Weighted clusters for the transverse-field Ising ferromagnet on a modulated diamond lattice, J = (−1, −0.4, −0.5), h = 2.5

Spins 1/2 with Pauli matrices X, Y, Z sit on an infinite diamond lattice with a periodic pattern of couplings. Its 3D cell has eight sites (A1 to A4, B, C, D1, D2), and B(0,0,−1) is B shifted by (0,0,−1) cells. Each cell's 16 bonds form three symmetry classes:
class 1, J₁ = −1: A1–B(0,0,−1), A2–B, A3–B, A4–B (making four-arm stars)
class 2, J₂ = −0.4: A1–C(−1,0,−1), A2–C(−1,−1,0), A3–C(0,−1,0), A4–C (making four-arm stars)
class 3, J₃ = −0.5: A1–D1, A1–D2, A2–D1, A2–D2(−1,0,0), A3–D1(1,0,1), A3–D2(0,−1,1), A4–D1(0,1,0), A4–D2 (making sheets)
H = Σ J ZᵢZⱼ − h Σ Xᵢ counts each bond once, with h = 2.5. Bound the ground-state energy per site, e.

Bounds are rounded outwards (lower ones down, upper ones up). Unless stated otherwise, gaps and percentages come from the printed numbers.

Let z₁, z₂, z₃ be the means of ⟨ZZ⟩ over each class and x(A), x(B), x(C), x(D) those of ⟨X⟩ over each letter's sites. Then e = −0.5 z₁ − 0.2 z₂ − 0.5 z₃ − 1.25 x(A) − 0.3125 x(B) − 0.3125 x(C) − 0.625 x(D). A site's X term anticommutes with its half of its bonds, of norm 1.2 at an A site, 2 at a B site, 0.8 at a C site and 1 at a D site. Their squares add, so e ≥ −(1/2)√(2.5² + 1.2²) − (1/8)√(2.5² + 2²) − (1/8)√(2.5² + 0.8²) − (1/4)√(2.5² + 1²) ≥ −2.7880.

Any state bounds e from above. These repeat a unit along the given cell vectors, perhaps with commuting or disjoint gates on top, so that interval arithmetic can evaluate them on the infinite lattice.
optimized unit | repeated by | e ≤
eight unentangled spins | (1,0,0) (0,1,0) (0,0,1) | −2.5008
eight spins with 16 commuting gates exp(−iθSᶻSᶻ), one a bond, in local axes | (1,0,0) (0,1,0) (0,0,1) | −2.5806
one 16-site cluster | (1,0,1) (1,−1,0) (0,1,−1) | −2.5646
one 16-site cluster joined by four 4-site gates | (1,0,1) (1,−1,0) (0,1,−1) | −2.5790

For Anderson's cluster bound, spread one cell's total couplings, −4 for z₁, −1.6 for z₂, −4 for z₃, −10 for x(A), −2.5 for x(B), −2.5 for x(C) and −5 for x(D), over the matching terms in a cluster, to make an operator W. Averaged over its symmetry copies, ⟨W⟩ = 8e in the ground state, so e ≥ λ/8 for its lowest eigenvalue λ. The weights can be tuned, and other terms added with weights that cancel over equivalent places, since neither changes that average. These are five of 35 clusters tried with tuned weights, each the best trade-off of bound and simplicity in its size range, except IV, picked as a weaker contrast:
I, A1 with its four neighbours and two further sites: A1, B(0,0,−1), C(−1,0,−1), D1, D2, A2(0,0,−1), A4(0,0,−1)
II, A1 with its four neighbours and four further sites: A1, B(0,0,−1), C(−1,0,−1), D1, D2, A2(0,0,−1), A4(0,0,−1), A2, A4
III, A1 with its four neighbours and six further sites: A1, B(0,0,−1), C(−1,0,−1), D1, D2, A2(0,0,−1), A4(0,0,−1), A2, A4, A2(0,1,−1), A4(−1,0,−1)
IV, B with its four neighbours and six further sites: B, A1(0,0,1), A3, A2, A4, C, C(−1,−1,0), D1, D2, D1(0,0,1), D2(0,0,1)
V, D1 with its four neighbours and eight further sites: D1, A1, A2, A4(0,−1,0), A3(−1,0,−1), B, B(0,−1,0), B(0,0,−1), B(−1,0,−1), C(0,−1,0), C(−1,−1,0), C(−1,0,−1), C(−1,−1,−1)

The table has certified lower bounds on e, with the number of free weights in brackets. The gap is from a row's best bound to the best trial state's energy, relative to that energy's magnitude, 2.5806.
cluster | sites | bonds by class | equal weights | tuned weights | added pair terms | added three-site terms | gap | seconds
I | 7 | 3+1+2 | −2.6788 | −2.6229 (2) | −2.6218 (4) | −2.6218 (6) | 1.6% | 0.2
II | 9 | 3+1+4 | −2.6710 | −2.6141 (4) | −2.6123 (11) | −2.6123 (13) | 1.2% | 0.5
III | 11 | 3+3+4 | −2.6709 | −2.6100 (6) | −2.6081 (18) | not run | 1.1% | 2
IV | 11 | 4+2+4 | −2.6435 | −2.6277 (6) | −2.6190 (39) | not run | 1.5% | 2
V | 13 | 4+4+4 | −2.6291 | none free | −2.6236 (3) | not run | 1.7% | 10
On III, tuned weights close 67% of the gap from −2.6709 and added pair terms 2.1%. The 11 sites of III beat the 13 of V by 0.0155.

Number the sites of II from 1 to 9. Each row's terms share its weight evenly.
for | terms | equal weight | mean in a ground state of that W | tuned weight
z₁ | 1–2 | −4/3 | 0.343 | −2.9
z₁ | 2–6, 2–7 | −8/3 | 0.316 | −1.1
z₂ | 1–3 | −1.6 | 0.361 | −1.6
z₃ | 1–4, 1–5 | −2 | 0.250 | −3.3
z₃ | 4–8, 5–9 | −2 | 0.226 | −0.7
x(A) | 1 | −2 | 0.833 | −9.4
x(A) | 6, 7 | −4 | 0.945 | −0.6
x(A) | 8, 9 | −4 | 0.973 | 0
x(B) | 2 | −2.5 | 0.860 | −2.5
x(C) | 3 | −2.5 | 0.930 | −2.5
x(D) | 4, 5 | −5 | 0.944 | −5
Equal weights let x(A) be 0.833 on site 1 but 0.973 on the equivalent site 8. Tuning gives these two terms the weights −9.4 and 0, and both means become 0.935 in a mixture of the tuned W's lowest states. With these rounded weights, interval Cholesky factorization proves W ≥ −20.9211, so e ≥ −2.6152. The table's −2.6141 comes from a separate certificate, with the weights tuned to seven decimals.

That optimum still tells apart operators that the lattice makes equivalent. Added terms equalize the sets (a) and (b) in turn, each the best of up to four tried, using two of the seven further free weights.
set | added terms | mean just before its turn | weight
(a) | Y₁Y₂ | −0.206 | −0.5
(a) | Y₂Y₆, Y₂Y₇ | −0.186 | 0.5
(b) | Y₁Y₄, Y₁Y₅ | −0.123 | 0.7
(b) | Y₄Y₈, Y₅Y₉ | −0.138 | −0.7
The eleven earlier weights are now −3.4, −0.6, −1.6, −2.5, −1.5, −9.5, −0.2, −0.3, −2.5, −2.5, −5. With this rounding, W ≥ −20.9020, so e ≥ −2.6128, a gain of 0.0024. With unrounded weights, the two steps bring 54% and 46% of the gain. The table's −2.6123 comes from a separate certificate, with all eleven free weights tuned to seven decimals.

The best lower bound is the table's entry for III with added pair terms, whose certificate isn't printed. So −2.6081 ≤ e ≤ −2.5806, which is 0.0798 to 0.1073 below the unentangled state's −2.5008. Quantum Monte Carlo on 1152 sites at temperature 1/10 gives an uncertified −2.5863 ± 0.0007, 79% of the way from the lower bound to the upper.
uncertified mean | optimum of cluster III | best trial state | difference × coefficient in e
z₁ | 0.2600 | 0.1935 | 0.0333
z₂ | 0.1242 | 0.0726 | 0.0103
z₃ | 0.1659 | 0.0913 | 0.0373
x(A) | 0.9409 | 0.9693 | −0.0355
x(B) | 0.9055 | 0.9248 | −0.0060
x(C) | 0.9780 | 0.9889 | −0.0034
x(D) | 0.9690 | 0.9825 | −0.0084
The last column adds up to 0.0276, which differs from cluster III's gap of 0.0275 owing to rounding.

Retuning cluster III, without added terms, at other values of h gives these bounds, beside some of its uncertified means:
h | e ≥ | x(A) | x(B) | x(C) | x(D)
1 | −1.4250 | 0.44 | 0.30 | 0.59 | 0.51
1.5 | −1.7261 | 0.73 | 0.61 | 0.84 | 0.80
2 | −2.1459 | 0.89 | 0.83 | 0.95 | 0.93
3 | −3.0891 | 0.96 | 0.94 | 0.99 | 0.98
3.5 | −3.5752 | 0.97 | 0.96 | 0.99 | 0.99
4.5 | −4.5575 | 0.98 | 0.97 | 1.00 | 0.99
Used as a trial state at another h, the original ground state has energy e + (−0.5 x(A) − 0.125 x(B) − 0.125 x(C) − 0.25 x(D))(h − 2.5), which can't be below that row's bound. Since e ≤ −2.5806, h = 4.5 gives 0.5 x(A) + 0.125 x(B) + 0.125 x(C) + 0.25 x(D) ≤ (−4.5575 + 2.5806)/(−2) ≤ 0.989 and h = 2 gives 0.5 x(A) + 0.125 x(B) + 0.125 x(C) + 0.25 x(D) ≥ (−2.1459 + 2.5806)/0.5 ≥ 0.869.